A strict-correlation bound on the ground state of three electrons hopping on 10 sites of a triangular lattice

A finite lattice model has three spin-polarized electrons, at most one per site. Along two unit vectors at 60°, the sites are A (4,0), B (4,1), C (2,2), D (3,2), E (2,3), F (3,3), G (0,4), H (1,4), J (2,4), K (3,4):

      A
       B
    C D
     E F
  G H J K

The Coulomb pair energy 36/r is rounded to w = 36, 21, 18, 14, 12, 10, 10, 9 at squared distances r² = 1, 3, 4, 7, 9, 12, 13, 16. An attraction −w to each of D, F and G (−50 on the site itself) gives the rounded site energies v = A −44, B −67, C −75, D −100, E −93, F −100, G −78, H −75, J −75, K −66. With n_i counting the particles on site i, the Hamiltonian is Ĥ = T + Σ v_i n_i + W, where W is the total repulsion and T hops with amplitude −t = −5 along the bonds AB, BD, CD, CE, DE, DF, EF, EH, EJ, FJ, FK, GH, HJ, JK. E₀ is its lowest eigenvalue.

Bounds are rounded outwards (lower ones down, upper ones up). Gaps come from the printed numbers.

The pair energies are
   B  C  D  E  F  G  H  J  K
A 36 18 21 14 14  9 10 10 10
B    21 36 18 21 10 12 14 14
C       36 36 21 18 21 18 14
D          36 36 14 18 21 18
E             36 21 36 36 21
F                14 21 36 36
G                   36 18 12
H                      36 18
J                         36

Upper bounds. Without hopping, the best configuration (list of occupied sites) is DFG, with repulsion 36 + 14 + 14 = 64 and site energy −278, so E₀ ≤ −214. A trial vector from diagonalizing 120 states gives E₀ ≤ −225.501, with ⟨n⟩ = A 0.002, B 0.07, C 0.07, D 0.81, E 0.11, F 0.72, G 0.90, H 0.10, J 0.12, K 0.10. Gaps are relative to the 11.501 that hopping gains.

Lower bounds. For any potential u, Ĥ = (T + Σ (v_i + u_i) n_i) + (W − Σ u_i n_i). The first part describes free fermions, and is at least the sum of its lowest filled levels, which are rounded down here. The second is classical, and is at least its minimum over the 120 configurations.
1. Take u = 0. The filled levels sum to −110.754 − 97.216 − 92.462 = −300.432. The classical minimum is 31, at AGK. So E₀ ≥ −269.432 (gap 382%).
2. Take u = −v, which leaves bare hopping. The filled levels sum to −17.549 − 8.133 − 5.331 = −31.013. The classical minimum is 64 − 278 = −214, at DFG. So E₀ ≥ −245.013 (gap 170%).
3. Take the mean field of the trial occupations, Σ_{j≠i} w_ij ⟨n_j⟩, rounded and shifted: u = (11, 28, 39, 21, 55, 26, 0, 42, 40, 29). The filled levels sum to −84.502 − 78.563 − 72.566 = −235.631. The classical minimum is 66 − 125 = −59, at BEH (tied with BEK). So E₀ ≥ −294.631 (gap 601%).
4. Maximize over u, which is Kohn–Sham theory with the strictly correlated functional, and round: u = (0, 9, 18, 29, 36, 31, 9, 19, 20, 11). The filled levels sum to −81.157 − 71.247 − 69.621 = −222.025. The classical minimum is 45 − 50 = −5, at AFH (tied with 9 others). So E₀ ≥ −227.025 (gap 13%).

Before u is rounded, mixtures of the free ground states and of the classical minima share one density, A 0.003, B 0.10, C 0.09, D 0.77, E 0.14, F 0.63, G 0.85, H 0.15, J 0.17, K 0.11 (uncertified; rounding makes them total 3.01). The determinant of the filled levels is itself a trial state, with energy at most −224.4. The gap of 1.524 has two sources: the trial vector lies 0.572 above step 4's sum of levels and 0.952 above its classical minimum. Eight of the vector's likeliest configurations are
configuration | repulsion W | Σu | W − Σu above its minimum | probability
DFG | 36 + 14 + 14 = 64 | 69 | 0 | 0.513
DGJ | 14 + 21 + 18 = 53 | 58 | 0 | 0.096
DGK | 14 + 18 + 12 = 44 | 49 | 0 | 0.071
DFH | 36 + 18 + 21 = 75 | 79 | 1 | 0.057
CFG | 21 + 18 + 14 = 53 | 58 | 0 | 0.052
DEG | 36 + 14 + 21 = 71 | 74 | 2 | 0.047
BFG | 21 + 10 + 14 = 45 | 49 | 1 | 0.045
EFG | 36 + 21 + 14 = 71 | 76 | 0 | 0.031

Changing the hopping, with u optimized anew and each gap relative to that hopping's gain:
t | E₀ ≥, with u = 0 | E₀ ≥, best u | E₀ ≤ | gap
1 | −262.4 | −214.5404 | −214.5140 | 5.1%
2 | −263.3 | −216.203 | −216.056 | 7.1%
5 | −269.5 | −227.025 | −225.501 | 13%
8 | −280.3 | −242.41 | −239.13 | 13%
20 | −343.8 | −312.96 | −306.39 | 7.1%
80 | −709.4 | −682.38 | −674.15 | 1.8%